Which of these steps are valid? Checking proposed lower bounds for the ³P energy of Mn¹⁷⁺

In Mn¹⁷⁺, N = 8 electrons move around a fixed nucleus of charge Z = 25. In atomic units their nonrelativistic Hamiltonian is H = Σ h_i + Σ 1/r_ij, with h = −½∇² − Z/r and the second sum over the 28 pairs. We bound E, the lowest energy with total spin S = 1, orbital angular momentum L = 1 and even parity, in the continuum and not just in a basis set. H conserves those and the z components of S and L, so we fix them all. States and levels of H always mean those of this sector. Working is shown rounded, but the final bounds have been verified in interval arithmetic from the exact integrals. Bounds on E are rounded outwards, and other bounds may be too. Some working uses unrounded values, so its last digits may not match, and a number printed as zero may only be small.

Shells and pairs
The levels of h are −Z²/2n², which is −312.5 for the K shell (1s) and −78.125 for the L shell (2s and 2p). Call everything orthogonal to them external, or X. There h ≥ −Z²/18 = −34.7. The lowest occupation of the shells is K²L⁶, with a one-electron energy of −(7/4)Z² = −1093.75. Its only ³P term comes from the configuration 1s² 2s² 2p⁴. Call it Φ. Here are the hydrogenic pair states, with the mean number of pairs that Φ has in each.
pair | number | ⟨r₁₂⟩ | ⟨1/r₁₂⟩
1s² ¹S | 1 | 0.08750 | 15.62
1s2s ¹S | 1 | 0.2468 | 5.796
1s2s ³S | 3 | 0.2505 | 4.698
1s2p ¹P° | 2 | 0.2043 | 6.497
1s2p ³P° | 6 | 0.2153 | 5.643
2s² ¹S | 1 | 0.3386 | 3.760
2s2p ¹P° | 2 | 0.2691 | 4.785
2s2p ³P° | 6 | 0.3563 | 3.320
2p² ¹S | 1/3 | 0.2733 | 5.420
2p² ³P | 4 | 0.2888 | 4.102
2p² ¹D | 5/3 | 0.2826 | 4.629
The pairs 2s² ¹S and 2p² ¹S have the same symmetry. The element between them is 0.07551 for r₁₂.

The upper bound
Summed over the pairs, the repulsion is 15.62 + 5.796 + 3·4.698 + 2·6.497 + 6·5.643 + 3.760 + 2·4.785 + 6·3.320 + (1/3)·5.420 + 4·4.102 + (5/3)·4.629 = 141.5, so the hydrogenic state has the energy −952.2. With Z − q in place of Z in its orbitals, it has −(7/4)(Z² − q²) + 5.662(Z − q). That is least at q = 1.62, and gives E ≤ −956.7. Hydrogenic orbitals with the separate charges 24.6 for 1s, 23.1 for 2s and 21.7 for 2p, made orthogonal in order of n, give E ≤ −959.3.

A valid lower bound to start from
Bazley's inequality says that 1/r₁₂ ≥ Π(Π r₁₂ Π)⁻¹Π for any projector Π on pair states. For each pair we may choose Π according to where the other electrons are, since that commutes with everything that acts on the pair. Take Π to project on the KK, KL or LL pair states, whichever makes the number of K electrons 2. The resulting Hamiltonian conserves the occupation of the shells. With two K electrons, each pair within the K and L shells keeps a repulsion of 1/⟨r₁₂⟩. The exception is 2s² ¹S with 2p² ¹S, whose 2 × 2 matrix has to be inverted. That gives them 3.147 and 3.899, with −0.8696 between them. All other pairs keep nothing.

Φ keeps a repulsion of 11.43 + 4.052 + 3·3.993 + 2·4.894 + 6·4.646 + 3.147 + 2·3.717 + 6·2.807 + (1/3)·3.899 + 4·3.463 + (5/3)·3.539 = 113.6, which gives an energy of −980.2. Each other occupation that occurs in the sector has a floor under its energy.
occupation | one-electron energy ≥ | lowest term | repulsion kept | floor
K²L⁵X | −1050.3 | 1s² 2s² 2p³ ⁴S° | 87.4 | −962.9
K²L⁴X² | −1006.9 | 1s² 2s² 2p² with 1s² 2p⁴ ³P | 65.0 | −942.0
Of the remaining occupations that symmetry doesn't rule out, K²L³X³ has the lowest floor, −917.6.
So −980.2 ≤ E ≤ −959.3. Here, as exercises, are some proposals for other steps that a proof might take. We set them knowing the answers, and any of them may be wrong on purpose. An operator inequality has to hold in every state, so one test function can refute it, but only an argument can confirm it.

Proposal 1
For the pair state ψ = 1s² ¹S, use 1/r₁₂ ≥ w|ψ⟩⟨ψ| with w = 1/√⟨r₁₂²⟩.
Check: Here w = 1/√0.009600 = 10.2. The sharpest test is the function f = r₁₂ψ, for which the left side is ⟨f|1/r₁₂|f⟩ = ⟨r₁₂⟩ = 0.0875 and the right side is w⟨r₁₂⟩² = 0.0781. So the step is valid, and follows from Bazley's inequality, which keeps 1/0.08750 = 11.4.

Proposal 2
Suppose that an outer electron feels the screening potential 3.5/(r + 0.09). Make its levels exactly solvable, with 3.5/(r + 0.09) ≥ 2.1/r − 0.038/r².
Check: Multiplied by r²(r + 0.09), this says that 1.40r² − 0.151r + 0.00342 ≥ 0. That needs 0.151 to be at most 2√(1.40·0.00342) = 0.138. So the step is false. At r = 0.0539 the two sides are 24.3 and 25.9.

Proposal 3
Use Onsager's inequality, Σ 1/r_ij ≥ Σ (w∗σ)(r_i) − ½∫σ(w∗σ) − Nw(0)/2 for any charge σ, with w(r) = (1 − exp(−r/0.16))/r.
Check: This w is at most 1/r. The argument also needs the w-energy of the electrons minus σ to be nonnegative, so the Fourier transform of w must be nonnegative. Its transform is 4π/k² − 4π/(k² + 1/0.16²). So the step is valid. Its last term costs 8·6.25/2 = 25.0, where the whole repulsion of Φ is 142.

Proposal 4
Sharpen Bazley's inequality for the KL and LL pairs of Φ, by letting a pair that leaves its shells attract with strength κ = 3.2. Those pairs now lose Δ = 23.8 of their repulsion, and the parts of ψ/r₁₂ that leave their shells have a total squared norm of σ² = 276. The Schur complement cuts the loss to 1/(1/Δ + κ/σ²) = 18.6. Since −962.9 − κ is still high enough, E ≥ −975.1.
Check: The inequality for each pair is right. But a state pays κ once for every pair whose removal leaves the same shells as removing one of those pairs from K²L⁶. The lowest floor after paying is that of K²L⁵X, which has seven such pairs, and falls to −962.9 − 7·3.2 = −985.3. So the step is unproved, and that floor is all that it gives.

Proposal 5
Let the pair state ψ = 1s2s ¹S keep more, at the price of an attraction in every other pair state: 1/r₁₂ ≥ 4.8|ψ⟩⟨ψ| − κ(1 − |ψ⟩⟨ψ|), with κ = 30.
Check: This gives up 5.796 − 4.8 = 0.996 in ψ. Test it on f = [1 + c(r₁₂ − ⟨r₁₂⟩)]ψ, which keeps the electrons further apart and has ⟨ψ|f⟩ = 1. With u = ⟨r₁₂⟩⟨1/r₁₂⟩ − 1 = 0.430, its repulsion is ⟨1/r₁₂⟩ − 2cu + c²u⟨r₁₂⟩, and its weight outside ψ is c² times the variance of r₁₂, which is 0.0111. At the worst c, 0.981, we find that ψ must give up at least 0.430²/(0.430·0.247 + 30·0.0111) = 0.422. The step passes that test, but a test is no proof. For a sufficient condition, the Schur complement shows that it is enough to give up 1/(1/Δ + κ/σ²), where Δ = ⟨1/r₁₂⟩ − 1/⟨r₁₂⟩ = 1.74 and σ² = 52.0 is the variance of 1/r₁₂. That comes to 0.869, so the step is valid.

Proposal 6
Use Temple's inequality, E ≥ μ − σ²/(β − μ), where μ and σ² are the mean and variance of H in Φ. For the second level β, take μ plus the one-electron energy needed to reach K²L⁵X.
Check: Here μ = −952.2 and σ² = 823. With β = −908.8, the formula gives −971.2. The inequality needs β to be above μ, and no higher than the true second level. This β assumes that an excited state has as much repulsion as Φ. But the matrix of H on Φ and the hydrogenic 1s² 2s² 2p³ 3p states of the same term has a second eigenvalue of −924.7, and the true second level can only be lower. So the step is false. What we have proved is that H is at least −962.9 on the sector's states orthogonal to Φ, so by the min-max principle its second level is at least that. That floor isn't clearly above μ, so Temple's inequality is of no use.

Proposal 7
Use the screened 2p orbitals of charge 21.7, with projector p, in place of the hydrogenic ones. For l = 1, bound the one-electron operator by h ≥ −85.10p − 43(1 − p).
Check: In the screened orbital itself ⟨h⟩ = −76.76, so no harm shows there. But h couples it to other orbitals. Its squared overlap with the true 2p is [4·21.7·25/46.7²]⁵ = 0.9753. In the true orbital the left side is −78.12, and the right side is −85.10·0.9753 − 43·0.0247 = −84.06. To find a valid coefficient, note that h + 43 has one negative level with l = 1, and that the next level of h is −34.72. So the mean of its inverse in the screened orbital is at most G = −0.9753/35.12 + 0.0247/8.28 = −0.02478. Since that is negative, h + 43 ≥ p/G. Any coefficient of p up to −43 + 1/G = −83.36 is therefore valid, and so is the step.

Proposal 8
Use a mean field. Let σ be 2/3 of the spherically averaged density of Φ, and U its potential. Since Coulomb energies are positive, Σ 1/r_ij ≥ Σ U(r_i) − ½∫σU.
Check: The whole density has the classical energy J = 177. So in Φ the right side has the mean (2·2/3 − 4/9)J = 157, and the left side 142. So the step is false. The positive quantity includes each electron's energy with itself, which is infinite for a point. Onsager's repair spreads each electron over a sphere of radius a, averages U over it, and subtracts N/2a.